Moment hierarchy for the mixed-spin (1/2, 1) Heisenberg model on a bond-depleted simple cubic lattice, J = (0.2, 1, 0.3, 1)

Spins 1/2 (A sites) and 1 (B sites) sit on an infinite simple cubic lattice with 1/9 of its bonds removed. Its 3D cell has six sites (A1, A2, B1 to B4), and B1(1,0,0) is B1 shifted by (1,0,0) cells. Each cell's 16 bonds form four symmetry classes:
class 1, J₁ = 0.2: A1–B1, A1–B1(1,0,0), A1–B4, A1–B4(1,0,0), A2–B2, A2–B2(1,0,0), A2–B3, A2–B3(1,0,0) (making one-dimensional strands)
class 2, J₂ = 1: B1–B4(0,0,1), B1–B4(−1,0,1), B2–B3(0,0,1), B2–B3(−1,0,1) (making chains)
class 3, J₃ = 0.3: B1–B2(0,−1,0), B3–B4 (making dimers)
class 4, J₄ = 1: A1–A2, A1–A2(0,−1,0) (making chains)
H = Σ J Sᵢ·Sⱼ counts each bond once, with ħ = 1. Bound the ground-state energy per site, e.

Bounds and proved ranges are rounded outwards (lower ends down, upper ends up). Gaps and percentages come from the printed numbers.

Let c₁, c₂, c₃, c₄ be the means of ⟨S·S⟩ over each class. Then e = (4/15)c₁ + (2/3)c₂ + 0.1 c₃ + (1/3)c₄. Squares give a first bound. Their four-spin terms cancel by S×S = iS, and an unbonded pair is given its extreme S·S.
Let S be A1's spin, and L₁ the sum over B1, B1(1,0,0), B4, B4(1,0,0) and L₄ the sum over A2, A2(0,−1,0). For U = −2.44 S − 0.09 L₁ − 0.5 L₄ + iS×(0.17 L₁ + L₄) and V = 1.22 + S·(0.17 L₁ + L₄),
  0 ≤ U†·U + V² = 5.9536 + 1.6241 S·L₁ + 7.76 S·L₄ + 0.029775 L₁² + 0.345 L₁·L₄ + L₄².
On average S·L₁ = 4c₁, S·L₄ = 2c₄, L₁² ≤ 20, L₁·L₄ ≤ 4 and L₄² ≤ 2, so 6.4964 c₁ + 15.52 c₄ ≥ −9.9291.
Let S be B1's spin, and L₁ the sum over A1, A1(−1,0,0), L₂ the sum over B4(0,0,1), B4(−1,0,1) and L₃ the spin of B2(0,−1,0). For U = −3.32 S − 0.17 L₁ − L₂ − 0.27 L₃ + iS×(0.17 L₁ + L₂ + 0.27 L₃) and V = 3.32 + S·(0.17 L₁ + L₂ + 0.27 L₃),
  0 ≤ U†·U + V² = 33.0672 + 3.2997 S·L₁ + 16.92 S·L₂ + 5.1597 S·L₃ + 0.0867 L₁² + 1.02 L₁·L₂ + 0.2754 L₁·L₃ + 3L₂² + 1.62 L₂·L₃ + 0.2187 L₃².
On average S·L₁ = 2c₁, S·L₂ = 2c₂, S·L₃ = c₃, L₁² ≤ 2, L₁·L₂ ≤ 2, L₁·L₃ ≤ 1, L₂² ≤ 6, L₂·L₃ ≤ 2 and L₃² = 2, so 6.5994 c₁ + 33.84 c₂ + 5.1597 c₃ ≥ −57.2334.
Multiplying by 0.02104 and 0.0197 and adding gives e ≥ −1.33641 + R, with the remainder R = −0.00003 c₁ + 0.00002 c₂ − 0.00165 c₃ + 0.0068 c₄ (rounded away from zero). Since c₁ ≤ 1/2, c₂ ≥ −2, c₃ ≤ 1 and c₄ ≥ −3/4, R ≥ −0.00681. So e ≥ −1.3433.

Any state bounds e from above. These repeat a unit along the given cell vectors, perhaps with commuting or disjoint gates on top, so that interval arithmetic can evaluate them on the infinite lattice.
optimized unit | repeated by | e ≤
twelve unentangled spins | (1,0,0) (1,0,−2) (0,1,0) | −0.9833
twelve spins with 32 commuting gates exp(−iθSᶻSᶻ), one a bond, in local axes | (1,0,0) (1,0,−2) (0,1,0) | −1.1726
two 8-site and two 4-site clusters | (1,1,0) (1,0,−2) (1,−1,0) | −1.1381
two 10-site and two 2-site clusters joined by four 3-site and six 2-site gates | (2,0,0) (1,0,−2) (0,1,0) | −1.1954

The matrix ⟨P†Q⟩ over any list of operators is positive semidefinite in every state. A ground state averaged over symmetries keeps its energy, so entries can be equated under translations and 8 point operations, and many vanish or coincide by spin symmetries and time reversal. Optimizing over the remaining entries, or moments, is a semidefinite program, whose dual certificate is verified in interval arithmetic. Lists are centred on A1 and B1, with 1 included, and reach is the sum of an operator's sites' distances from the centre, in bonds. For example, with A1, B1, A2 as sites 0 to 2, the matrix's real part, summed over components, includes
P \ Q | S₀ | S₁ | S₂ | iS₀×S₁ | iS₀×S₂
S₀ | 3/4 | c₁ | c₄ | −c₁ | −c₄
S₁ | c₁ | 2 | ⟨S₁·S₂⟩ | c₁ | 0
S₂ | c₄ | ⟨S₁·S₂⟩ | 3/4 | 0 | c₄
iS₀×S₁ | −c₁ | c₁ | 0 | 1 − (1/2)c₁ | (1/2)⟨S₁·S₂⟩
iS₀×S₂ | −c₄ | 0 | c₄ | (1/2)⟨S₁·S₂⟩ | 3/8 − (1/2)c₄

rung | operators added (how many at each centre) | moments | e ≥ | relative gap to −1.1954 | uncertified c₁, c₂, c₃, c₄ | seconds
1 | Sᵢ to reach 1 (7+6) | 14 | −2.1100 | 77% | −1.22, −2.00, −2.00, −0.75 | <0.1
2 | Sᵢ to reach 2 (25+22) | 67 | −2.1100 | 77% | −1.22, −2.00, −2.00, −0.75 | <0.1
3 | Sᵢ·Sⱼ on bonds to reach 3 (32+27) | 222 | −1.8613 | 56% | −0.70, −2.00, −1.95, −0.44 | <0.1
4 | Sᵢ×Sⱼ on bonds to reach 1 (6+5) | 222 | −1.3020 | 8.9% | −0.44, −1.42, −0.96, −0.43 | <0.1
5 | rank-2 SᵢSⱼ on bonds to reach 1 (6+5) | 222 | −1.3020 | 8.9% | −0.44, −1.42, −0.96, −0.43 | <0.1
6 | products of spins two steps apart to reach 2 (99+78) | 1018 | −1.2682 | 6.1% | −0.39, −1.40, −0.87, −0.43 | 0.5
7 | three-spin products to reach 2 (60+40) | 1064 | −1.2641 | 5.7% | −0.40, −1.39, −0.88, −0.43 | 0.9
8 | Sᵢ to reach 4 (129+119); Sᵢ×Sⱼ on bonds to reach 3 (32+27); rank-2 SᵢSⱼ on bonds to reach 3 (32+27) | 4249 | −1.2353 | 3.3% | −0.40, −1.36, −0.84, −0.41 | 21
Rank 2 is the symmetric traceless part of the tensor product, and pairs two steps apart get all three products. Three-spin products live on connected triples, as Sᵢ(Sⱼ·Sₖ) and Sᵢ·(Sⱼ×Sₖ). The levels of a two-arm star require 2c₂ ≥ −3, but rungs 1, 2 and 3 have −4.00, −4.00 and −4.00. Rung 4 has −2.84.

Starting from rung 7's −1.2641, each group of operators is either dropped or extended by one shell, and the extensions' gains were used to choose rung 8:
operators | e ≥ if dropped | next reach (how many) | moments | e ≥ if extended
Sᵢ | −1.2993 | 3 (63+57) | 1935 | −1.2467
Sᵢ·Sⱼ on bonds | −1.2675 | 5 (100+92) | 2250 | −1.2610
Sᵢ×Sⱼ on bonds | −1.2775 | 3 (32+27) | 1820 | −1.2468
rank-2 SᵢSⱼ on bonds | −1.2641 | 3 (32+27) | 1820 | −1.2641
products of spins two steps apart | −1.2973 | not run | – | –
three-spin products | −1.2682 | 3 (164+128) | 2784 | −1.2475
Dropping Sᵢ costs most, 0.0352 or 51% of that rung's gap. Adding Sᵢ·Sⱼ on bonds gained 0.2487 at first, but only 0.0034 of that is lost by dropping them now.

Rung 8 raises the −1.3433 worked out above to −1.2353, with a separate certificate that isn't printed. So −1.2353 ≤ e ≤ −1.1954, which is 0.2121 to 0.2520 below the unentangled state's −0.9833. Quantum Monte Carlo on 1152 sites at temperature 1/20 gives an uncertified −1.2089 ± 0.0003, 66% of the way from the lower bound to the upper. Minimizing and maximizing a mean under rung 7 and e ≤ −1.1954 bounds it too.
symmetry-averaged mean | rung 8, uncertified | best trial state | proved range
c₁ | −0.396 | −0.376 | −0.594 to −0.015
c₂ | −1.364 | −1.326 | −1.459 to −1.204
c₃ | −0.843 | −0.816 | not run
c₄ | −0.408 | −0.390 | −0.481 to −0.183
S·S on A1–B2 (2 steps) | 0.348 | not run | −0.091 to 0.495
S·S on A1–B3 (2 steps) | 0.353 | not run | −0.083 to 0.497
S·S on A1–A2(1,0,0) (3 steps) | −0.181 | not run | ≥ −0.474
S·S on A1–B3(0,0,1) (3 steps) | −0.353 | not run | not run
S·S on A1–A2(0,0,1) (4 steps) | 0.195 | not run | not run

At other values of J₁, rung 7 and a state with commuting gates, its repeating unit and angles chosen afresh for each row, give these bounds, beside the rung's uncertified means:
J₁ | e ≥ | e ≤ | relative gap | c₁ | c₂ | c₃ | c₄ | S·S on A1–B2
−0.4 | −1.3629 | −1.2794 | 6.5% | 0.41 | −1.38 | −0.91 | −0.39 | −0.43
−0.2 | −1.2587 | −1.1676 | 7.8% | 0.36 | −1.40 | −0.87 | −0.43 | −0.37
0 | −1.1914 | −1.0697 | 11% | 0.00 | −1.42 | −0.83 | −0.48 | 0.0001
0.4 | −1.3860 | −1.2978 | 6.8% | −0.50 | −1.36 | −0.91 | −0.36 | 0.41
0.6 | −1.5263 | −1.4343 | 6.4% | −0.55 | −1.34 | −0.92 | −0.32 | 0.43
1 | −1.8295 | −1.7243 | 6.1% | −0.58 | −1.30 | −0.94 | −0.26 | 0.43